The saturation field of the extended Hubbard model of poly(2,5-pentalenylene vinylidene)

An infinite chain of C10H6 units is modelled by one π orbital on each of the sites A, B, C, D, E, F, G, L, M, O (carbon). Each cell's bonds, with the far end's cell offset in brackets, are of five types:
  α: M–O, with t = 2.6
  β: A–B, A–C, F–L, G–L, with t = 2.4
  γ: B–D, C–E, D–F, E–G, with t = 2.4
  δ: D–E, with t = 2.2
  ζ: L–M, M–A(1), with t = 2.2
Coordination numbers are 3 for A, D, E, L and M, 2 for B, C, F and G, and 1 for O.

  H = Σ_bonds [−t T_ij + V q_i q_j] + Σ_sites (U/2) q_i²,

with T_ij = Σ_σ (c†_iσ c_jσ + h.c.) and q_i = n_i − 1. Here V = 1 and U = 5. Energies are in eV. There is n = 1 electron per site. A field adds −ω times the total Sᶻ. What is the least ω = ω_c at which the state with all spins up is a ground state?

Bounds are rounded outwards (lower ones down, upper ones up), and Lanczos's values of Δ up. Percentages come from the printed bounds.

A lower bound on ω_c. The polarized state cannot hop, and is an eigenstate of H with energy 0 per site. If one flipped spin changes H by Δ, a dilute gas of them wins for ω < −Δ. Apply −2 S⁻_A + S⁻_B + S⁻_C − S⁻_D − S⁻_E + S⁻_F + S⁻_G − 2 S⁻_L + 2 S⁻_M − S⁻_O, summed over the cells R with phase exp(ikR) at k = 0. Lanczos's recursion from this state has the diagonal elements 0, 4, ≈4.9351, ≈4.9366, ≈4.8347 and squared couplings 25762/475, ≈34.183, ≈33.007, ≈37.416. Numbers marked ≈ are rounded from exact fractions, which the later steps use. Two vectors give Δ = 2 − √(4 + 25762/475) ≤ −5.6312, and further ones −6.8367, −7.1854 and −7.3337.
A larger basis has every configuration, up to translation, that H reaches in a few steps from a flip within one site. With 142 of them, the lowest Δ is about −7.360 at k = 0, −7.353 at π/6, −7.333 at π/3, −7.300 at π/2, −7.260 at 2π/3, −7.220 at 5π/6 and −7.201 at π. At k = 0 the proved bounds are:
steps | configurations | ω_c is at least
1 | 34 | 5.6674
2 | 72 | 6.9590
3 | 108 | 7.2644
4 | 142 | 7.3596
6 | 212 | 7.4053
9 | 308 | 7.4119
12 | 412 | 7.4123
The flip can also fall apart. A hole at k = 0 changes H by at most −2.8617, and a distant down electron at k = 0 by at most −3.4659, so ω_c ≥ 6.3276, which is no better.

An upper bound. Spread the terms of one cell of H − ωSᶻ − μ Σ q_i over equivalent places in a cluster operator h, or in several (I, II, …). The whole is then a positive sum of symmetric copies of these, so if all spins up is lowest in each, it is an exact ground state. The table has the least ω for which this was proved, with each type of term's total shared equally and with the shares optimized. In equal sharing, each of several clusters counts once for every symmetric copy that it has per cell. The equivalent sites are A ~ L, B ~ C ~ F ~ G and D ~ E. Sites are named by position, so B1 is site B of cell 1.
row | sites | bonds | equal weights | optimized | excess over 7.4123 | seconds
(a) | A0 B0 D0; L0 M0 O0; B0 D0 E0 | 1β 1γ; 1α 1ζ; 1γ 1δ | 12.341 | 9.708 | 31% | 0.4
(b) | F0 L0 M0 O0; B0 C0 D0 E0 | 1α 1β 1ζ; 2γ 1δ | 9.607 | 9.604 | 30% | 0.3
(c) | A0 B0 D0 E0; L0 M0 O0 A1 | 1β 1γ 1δ; 1α 2ζ | 10.663 | 9.106 | 23% | 0.4
(d) | D0 F0 L0 M0 O0; A0 B0 C0 D0 E0 | 1α 1β 1γ 1ζ; 2β 2γ 1δ | 10.722 | 8.406 | 13% | 1
(e) | D0 F0 L0 M0 O0; A0 B0 D0 E0 F0 | 1α 1β 1γ 1ζ; 1β 2γ 1δ | 11.100 | 8.864 | 20% | 2
(f) | D0 E0 F0 L0 M0 O0 | 1α 1β 1γ 1δ 1ζ | 10.257 | 8.774 | 18% | 0.9
(g) | D0 E0 F0 G0 L0 M0 O0 | 1α 2β 2γ 1δ 1ζ | 8.042 | 8.042 | 8.5% | 2

Result: 7.4123 ≤ ω_c ≤ 8.042 eV. So no larger complex can lie more than 0.6297 per flip below the best of the trial states. The upper bound comes from row (g), by a separate certificate that is not shown.